Building the Kantorovich potential of four electrons on 7 sites of a face-centred cubic lattice

A finite lattice model has four electrons, at most one per site. With coordinates in units of 1/√2, the sites are A (1,1,0), B (1,0,1), C (2,1,1), D (1,2,1), E (1,1,2), F (0,2,2), G (2,2,2). The screened pair energy 120 exp(−r/5)/r is rounded to w = 98, 64, 49 at squared distances r² = 1, 2, 3. The mean occupations are ρ = A 0.65, B 0.95, C 0.65, D 0.4, E 0.65, F 0.35, G 0.35. A plan is a mixture of configurations (lists of occupied sites) with these means, and V is the least mean repulsion of any plan. No quantum state with these occupations has less.

The pair energies are
   B  C  D  E  F  G
A 98 98 98 64 49 49
B    98 64 98 49 49
C       98 98 49 98
D          98 98 98
E             98 98
F                64

Given any potential u on the sites, call a configuration's repulsion minus its sum of u its net energy. If c is the lowest of the 35 net energies, averaging gives V ≥ c + Σ u_i ρ_i. Start from u = 0. The lowest configuration is ABFG, so V ≥ c = 98 + 49 + 49 + 49 + 49 + 64 = 358.

If every lowest configuration has at most k electrons in a set S, but ρ(S) > k, raising u on S by δ gains δ(ρ(S) − k), until a fuller configuration ties. Each step scans many sets for an S with a large gain. It lists the configurations that are lowest, then one that ties with them soonest and its present net energy.
1. S = ABCDE has ρ = 3.3 but gets 2 from ABFG. ABDE has 4 there, at 520, so δ = 162/2 = 81. Now u = (81, 81, 81, 81, 81, 0, 0), c = 196, V ≥ 463.3.
2. S = CEG has ρ = 1.65 but gets 1 from ABDE, ABFG. ABEG has 2 there, at 456 − 81 − 81 − 81 = 213, so δ = 17. Now u = (81, 81, 98, 81, 98, 0, 17), c = 179, V ≥ 474.35.
3. S = CDG has ρ = 1.4 but gets 1 from ABDE, ABEG, ABFG, ACEF. ABDG has 2 there, at 456 − 81 − 81 − 81 − 17 = 196, so δ = 17. Now u = (81, 81, 115, 98, 98, 0, 34), c = 162, V ≥ 481.15.
4. S = ABC has ρ = 2.25 but gets 2 from ABDE, ABDG, ABEG, ABFG, ACDE, ACEF, BCDE, BCDF. ABCF has 3 there, at 441 − 81 − 81 − 115 = 164, so δ = 2. Now u = (83, 83, 117, 98, 98, 0, 34), c = 158, V ≥ 481.65.

The lowest configurations can now be mixed into ρ, and such a plan attains the bound:
probability | configuration | repulsion | sum of u
0.35 | BCDE | 98 + 64 + 98 + 98 + 98 + 98 = 554 | 396
0.25 | ABCF | 98 + 98 + 49 + 98 + 49 + 49 = 441 | 283
0.25 | ABEG | 98 + 64 + 49 + 98 + 49 + 98 = 456 | 298
0.05 | ABDG | 98 + 98 + 49 + 64 + 49 + 98 = 456 | 298
0.05 | ABFG | 98 + 49 + 49 + 49 + 49 + 64 = 358 | 200
0.05 | ACEF | 98 + 64 + 49 + 98 + 49 + 98 = 456 | 298
Hence V = 0.35·554 + 0.25·441 + 0.25·456 + 0.05·456 + 0.05·358 + 0.05·456 = 481.65, which is 78.7 below the mean field, Σ_{i<j} w_ij ρ_i ρ_j ≈ 560.35. Relative to that 78.7, the gap was 157% initially, 23% after step 1, 9.3% after step 2 and 0.64% after step 3.